Free energy of a spin-1/2 Heisenberg cluster on an open chain of 10

Quantum spins a, b, c, d, e, f, g, h, i, j of size 1/2 have H = ΣJ S·S′ = a·b + c·d + e·f + g·h + i·j − (b·c + d·e + f·g + h·i). With ħ and Boltzmann's constant 1, bound F = −T ln Z at T = 1/2.

Bounds are rounded outwards (lower ones down, upper ones up), and the gaps between them come from the printed numbers.

There are 2¹⁰ = 1024 states. With X = S(S + 1) = 3/4, the means mₙ of Hⁿ over them are m₁ = 0, m₂ = ΣJ²XX′/3 = (5×(3/4)² + 4×(3/4)²)/3 = 27/16 and, with no triangles, m₃ = −ΣJ³XX′/6 = −(5×(3/4)² − 4×(3/4)²)/6 = −3/32. Exact integer traces give the next ones as 1941/256, −375/256, 209103/4096, −172977/8192.

Adding angular momenta, a·b ≥ −3/4, −b·c ≥ −1/4, c·d ≥ −3/4, −d·e ≥ −1/4, e·f ≥ −3/4, −f·g ≥ −1/4, g·h ≥ −3/4, −h·i ≥ −1/4 and i·j ≥ −3/4, so H ≥ −19/4. Likewise a·b ≤ 1/4, −b·c ≤ 3/4, c·d ≤ 1/4, −d·e ≤ 3/4, e·f ≤ 1/4, −f·g ≤ 3/4, g·h ≤ 1/4, −h·i ≤ 3/4 and i·j ≤ 1/4, so H ≤ 17/4.

Z/1024 is the mean over the spectrum of φ(x) = exp(−2x), whose derivatives alternate in sign. A Gauss, Radau or Lobatto rule replaces the spectrum by a few weighted nodes with the same first K moments. It fixes none, one or both of those two ends as nodes, and the others are the roots of an orthogonal polynomial. By Hermite's remainder it overestimates Z if it has a node at −19/4, and otherwise underestimates it.
K = 2: Radau gives (27/388) φ(−19/4) + (361/388) φ(27/76) ≈ 929.7 + 0.5, so F ≥ −6.884.
   Radau gives (289/316) φ(−27/68) + (27/316) φ(17/4) ≈ 2.023 + 2×10⁻⁵, so F ≤ −3.818.
K = 3: Lobatto gives (299/8364) φ(−19/4) + 0.9156 φ(−3/74) + (371/7620) φ(17/4) ≈ 477.6 + 1.0 + 1×10⁻⁵, so F ≥ −6.552.
   Gauss, from the roots of 144x² + 8x − 243, gives 0.4893 φ((−1 − 2√547)/36) + 0.5107 φ((−1 + 2√547)/36) ≈ 6.955 + 0.040, so F ≤ −4.438.
K = 4: Radau, from the roots of 5936x² − 3504x − 8655, gives 0.009597 φ(−19/4) + 0.5944 φ(−0.9479) + 0.3960 φ(1.538) ≈ 128.2 + 4.0 + 0.02, so F ≥ −5.908.
   Radau, from the roots of 4784x² + 3696x − 6711, gives 0.36439 φ(−1.6321) + 0.6213 φ(0.8595) + 0.01428 φ(17/4) ≈ 9.532 + 0.111 + 3×10⁻⁶, so F ≤ −4.598.
K = 5: Lobatto, from the roots of 167344x² + 19848x − 239187, gives 0.0053525 φ(−19/4) + 0.4733 φ(−1.256) + 0.5127 φ(1.138) + 0.008641 φ(17/4) ≈ 71.51 + 5.84 + 0.05 + 2×10⁻⁶, so F ≥ −5.641.
   Gauss, from the roots of 3632x³ + 680x² − 16281x − 807, gives 0.174850 φ(−2.18882) + 0.6235 φ(−0.04949) + 0.2016 φ(2.051) ≈ 13.927 + 0.688 + 0.003, so F ≤ −4.806.
K = 6: Radau, from the roots of x³ − 0.7075x² − 3.954x + 1.082, gives 0.0019880 φ(−19/4) + 0.26306 φ(−1.809) + 0.58886 φ(0.2658) + 0.14609 φ(2.251) ≈ 26.56 + 9.80 + 0.35 + 0.002, so F ≥ −5.268.
   Radau, from the roots of x³ + 1.1571x² − 3.7333x − 1.5828, gives 0.11949 φ(−2.427) + 0.57552 φ(−0.3924) + 0.30155 φ(1.662) + 0.0034424 φ(17/4) ≈ 15.32 + 1.26 + 0.01 + 7×10⁻⁷, so F ≤ −4.870.

Twenty traces took 0.7 s. Gaps are relative to −T ln 1024 − F, which is 1.51 at the last row's midpoint, and some odd K are skipped.
K | F ≥ | F ≤ | gap
6 | −5.268 | −4.870 | 26%
7 | −5.138 | −4.933 | 14%
8 | −5.028 | −4.952 | 5.0%
9 | −4.999 | −4.967 | 2.1%
10 | −4.9813 | −4.9714 | 0.66%
12 | −4.97549 | −4.97453 | 0.064%
14 | −4.974932 | −4.974865 | 0.0044%
16 | −4.9748918 | −4.9748888 | 0.00020%
17 | −4.97489047 | −4.97488976 | 4.7×10⁻⁵%
For the lower bound at K = 6, the floor −4.05 from a certified diagonalization gives −5.117.

Lieb's coherent-state bounds put Z/1024 between those of classical spins of lengths S and S + 1. On this tree they are products of sinh(u)/u over bonds, where u is |J|/T times the two lengths. The shorter spins have u = 1/2 (×9) and the longer ones 9/2 (×9), so −13.83 ≤ F ≤ −3.65.

The susceptibility has χT = tr M²e^(−H/T)/Z, with M = ΣSᶻ. The same rules bound that trace, on the spectrum weighted by M², and it is divided by the opposite bound on Z. The mean of M² over all states is ΣX/3 = 5/2, that of M²H is (2/9)ΣJXX′ = 1/8, and higher powers of H give 101/32, 43/128, 5469/512, 2421/2048. With K = 12:
T | F ≥ | F ≤ | χT ≥ | χT ≤
2 | −14.284 | −14.283 | 2.312 | 2.313
1 | −7.754 | −7.753 | 1.940 | 1.941
1/2 | −4.976 | −4.974 | 1.120 | 1.124
1/4 | −4.23 | −4.12 | 0.18 | 0.45
1/8 | −4.43 | −3.90 | 0.0003 | 14.59